Ground state of 7 logarithmic charges on the interval (0, 1) beside 2 fixed charges

7 classical unit charges move on the interval (0, 1), with the pair energy −ln|x − x′|. Each also has the energy U(x) = −2 ln|x| − 5 ln|x − 1|, from a charge 2 fixed at 0 and a charge 5 fixed at 1. Find the lowest energy E₀, and how close small clusters come to it from below.

Bounds are rounded outwards (lower ones down, upper ones up). Gaps come from the printed bounds.

With the order fixed, every term is convex, so the energy lies above its tangent plane and a stationary point is that sector's minimum. Following Stieltjes, let y = Π(x − x_i). The force on x_i from the other mobile charges is y″/(2y′), and must equal U′ = −2/x − 5/(x − 1). So (x² − x)y″ + (14x − 4)y′ vanishes at all 7 zeros of y, and is a multiple of y. The leading power fixes the factor as 140.

The operator acts as x ↦ 14x − 4, x² ↦ 30x² − 10x, x³ ↦ 48x³ − 18x², x⁴ ↦ 68x⁴ − 28x³, x⁵ ↦ 90x⁵ − 40x⁴, x⁶ ↦ 114x⁶ − 54x⁵, x⁷ ↦ 140x⁷ − 70x⁶. Matching powers from the top, each coefficient is the one before times −35/13, −27/25, −5/9, −7/23, −9/55, −5/63, −1/35, so y is proportional to the shifted Jacobi polynomial 16445x⁷ − 44275x⁶ + 47817x⁵ − 26565x⁴ + 8085x³ − 1323x² + 105x − 3, with zeros at 0.062, 0.142, 0.243, 0.362, 0.492, 0.627, 0.763.

The energy needs only symmetric functions. The discriminant Π(x_i − x_j)² is 2⁶·3¹¹·5⁻¹¹·7⁷·11⁻⁷·13⁻⁹·23⁻⁹, while |y(0)| = 3·5⁻¹·11⁻¹·13⁻¹·23⁻¹ and |y(1)| = 2·5⁻¹·23⁻¹. So
E₀ = −8 ln 2 − 7.5 ln 3 + 12.5 ln 5 − 3.5 ln 7 + 5.5 ln 11 + 6.5 ln 13 + 11.5 ln 23,
which lies between 65.441297 and 65.441298.

Cluster bounds, for comparison. Averaging over all subsets of m charges, E is 42/(m(m − 1)) times the mean energy of a subset in the weaker field tU, with t = (m − 1)/6. The same equation gives a subset's minimum. The last column is the gap per pair, relative to the unit coupling.
m | t | polynomial | best positions | minimum | factor | lower bound | gap
2 | 1/6 | 13x² − 10x + 1 | 0.118, 0.651 | 2.46654 | 21 | 51.797 | 65%
3 | 1/3 | 299x³ − 345x² + 105x − 7 | 0.093, 0.361, 0.7 | 8.31393 | 7 | 58.197 | 34%
4 | 1/2 | 143x⁴ − 220x³ + 110x² − 20x + 1 | 0.08, 0.251, 0.481, 0.726 | 17.50473 | 7/2 | 61.266 | 20%
5 | 2/3 | 629993x⁵ − 1211525x⁴ + 840650x³ − 255850x² + 32725x − 1309 | 0.072, 0.196, 0.362, 0.551, 0.743 | 30.07520 | 21/10 | 63.157 | 11%
6 | 5/6 | … | 0.066, 0.163, 0.29, 0.438, 0.596, 0.754 | 46.04873 | 7/5 | 64.468 | 4.6%